How much do the electrons of Tl²⁺ repel?

The thallium ion Tl²⁺ has 79 electrons and a fixed nucleus, with H = Σᵢ(−½∇ᵢ² − 81/rᵢ) + W (continuum, nonrelativistic, atomic units), where W sums 1/rᵢⱼ over 3081 pairs. Bound ⟨W⟩ and ⟨Σ1/rᵢ⟩ in an exact ground state, of energy E.

Bounds are rounded outwards (lower ones down, upper ones up). The gap and percentages come from the printed numbers.

The Hartree–Fock determinant [Xe] 4f¹⁴ 5d¹⁰ 6s ²S gives E ≤ −18961. So for any number t, a lower bound L on H + tW gives, in the ground state, t⟨W⟩ ≥ L − E ≥ L + 18961. Smearing the 79 electrons to Gaussians of width s lowers their repulsion, and their difference from a screening charge (charges q shaped like exp(−r²/a²)) has a positive Coulomb energy. Dropping that square gives Onsager's inequality W ≥ Σᵢu(rᵢ) − D, with u(r) = maxₛ[Σq erf(r/√(a² + s²))/r − 1/(√(2π)s)] and D = ΣΣqq′/√(π(a² + a′²)). That leaves independent electrons, whose lowest levels we add up. At t = 0, (q, a) = (3.9, 0.027), (15.1, 0.099), (34.4, 0.31), (24.9, 0.91) gives D ≤ 7462.64 (the unrounded sum of self-energies near 225, 919, 1523, 272 and cross terms near 648, 486, 120, 1801, 463, 1005). At a few radii, with one term for each Gaussian and the smeared electron's self-energy last, adding the terms as rounded:

r | best s | u(r) | screened charge 81 − ru
0.01 | 0.014 | 140 + 170 + 125 + 31 − 28 = 438 | 76.6
0.03 | 0.018 | 105 + 164 + 125 + 31 − 22 = 403 | 68.9
0.1 | 0.038 | 38.9 + 123.5 + 120.2 + 30.7 − 10.5 = 302.8 | 50.7
0.3 | 0.089 | 13.0 + 50.3 + 93.1 + 29.7 − 4.5 = 181.6 | 26.5
1 | 0.31 | 3.90 + 15.10 + 34.36 + 21.38 − 1.29 = 73.45 | 7.6
3 | 1.2 | 1.30 + 5.03 + 11.46 + 8.26 − 0.33 = 25.72 | 3.8

Lower bounds on the filled levels of −½∇² − 81/r + u are 1s² −2857.98, 2s² −485.36, 2p⁶ −468.84, 3s² −117.32, 3p⁶ −109.12, 3d¹⁰ −93.42, 4s² −27.08, 4p⁶ −23.42, 4d¹⁰ −16.55, 4f¹⁴ −7.19, 5s² −5.31, 5p⁶ −4.04, 5d¹⁰ −1.96, 6s −1.29, so E ≥ −11839.87 − 7462.64 ≥ −19303. That gap, 342 or 1.8% of the upper bound's size, gets divided by t, so t can't be small, while a large t distorts the atom.

The ground state's kinetic energy is |E| (virial theorem), so rescaling it gives the sharper 2|E| − t⟨W⟩ ≤ 2√(|E||L|). As |E| − √(|E||L|) grows with |E| here, 18961 may stand for |E|. The table shows both versions.

t | L | ⟨W⟩, plain | ⟨W⟩, rescaled
−1 | −28738 | ≤ 9777 | ≤ 8765
−0.7 | −25440 | ≤ 9256 | ≤ 8577
−0.5 | −23455 | ≤ 8988 | ≤ 8511
−0.3 | −21648 | ≤ 8957 | ≤ 8661
−0.2 | −20815 | ≤ 9270 | ≤ 9054
−0.15 | −20417 | ≤ 9707 | ≤ 9528
−0.07 | −19808 | ≤ 12100 | ≤ 11968
0.07 | −18828 | ≥ 1900 | ≥ 1903
0.15 | −18334 | ≥ 4180 | ≥ 4215
0.2 | −18051 | ≥ 4550 | ≥ 4605
0.3 | −17530 | ≥ 4770 | ≥ 4863
0.5 | −16674 | ≥ 4574 | ≥ 4720
0.7 | −15974 | ≥ 4267 | ≥ 4449

At t = −0.5, with u and D multiplied by 0.5, (q, a) = (2.7, 0.022), (10.9, 0.072), (32.6, 0.2), (32.8, 0.47) gives 0.5D ≤ 5033.79 (the unrounded sum of self-energies near 66.1, 329, 1060, 457 and cross terms near 221, 247, 106, 943, 424, 1181) and, per electron, the lower bounds 1s² −3032.77, 2s² −620.71, 2p⁶ −611.34, 3s² −215.41, 3p⁶ −210.19, 3d¹⁰ −200.22, 4s² −97.25, 4p⁶ −94.42, 4d¹⁰ −89.03, 4f¹⁴ −81.50, 5s² −53.63, 5p⁶ −52.13, 5d¹⁰ −49.33, 5f −45.57, so H + tW ≥ −18420.39 − 5033.79 ≥ −23455. Hence ⟨W⟩ ≤ 2(18961 − √(18961 × 23455))/(−0.5) ≤ 8511.

At t = 0.3, with u and D multiplied by 1.3, (q, a) = (4.2, 0.028), (16.2, 0.11), (26.6, 0.35), (16.4, 1.1) gives 1.3D ≤ 6807.05 (the unrounded sum of self-energies near 327, 1237, 1048, 127 and cross terms near 879, 467, 91.8, 1723, 353, 554) and, per electron, the lower bounds 1s² −2798.42, 2s² −447.81, 2p⁶ −427.66, 3s² −98.36, 3p⁶ −88.98, 3d¹⁰ −71.11, 4s² −18.84, 4p⁶ −15.13, 4d¹⁰ −8.41, 5s² −1.80, 5p⁶ −0.77, 4f¹⁴ −0.13, 11 at the edge of the continuum −0.01, so H + tW ≥ −10722.83 − 6807.05 ≥ −17530. Hence ⟨W⟩ ≥ 2(18961 − √(18961 × 17530))/0.3 ≥ 4863.

So 4863 ≤ ⟨W⟩ ≤ 8511, around the determinant's 7178. The width is 51% of that value and 11 times the energy gap, and rescaling removed 13% of the plain interval. The virial theorem also gives 81⟨Σ1/rᵢ⟩ = ⟨W⟩ + 2|E|, so ⟨Σ1/rᵢ⟩ is between (4863 + 37922)/81 ≥ 528 and (8511 + 38606)/81 ≤ 582. The determinant has 2 × 80.5 + 2 × 19.0 + 6 × 19.0 + 2 × 7.4 + 6 × 7.3 + 10 × 7.3 + 2 × 3.2 + 6 × 3.1 + 10 × 3.0 + 14 × 2.7 + 2 × 1.3 + 6 × 1.2 + 10 × 1.0 + 1 × 0.5 ≈ 558, subshell by subshell. The ratio of repulsion to nuclear attraction, ⟨W⟩/(⟨W⟩ + 2|E|), lies between 0.111 and 0.184.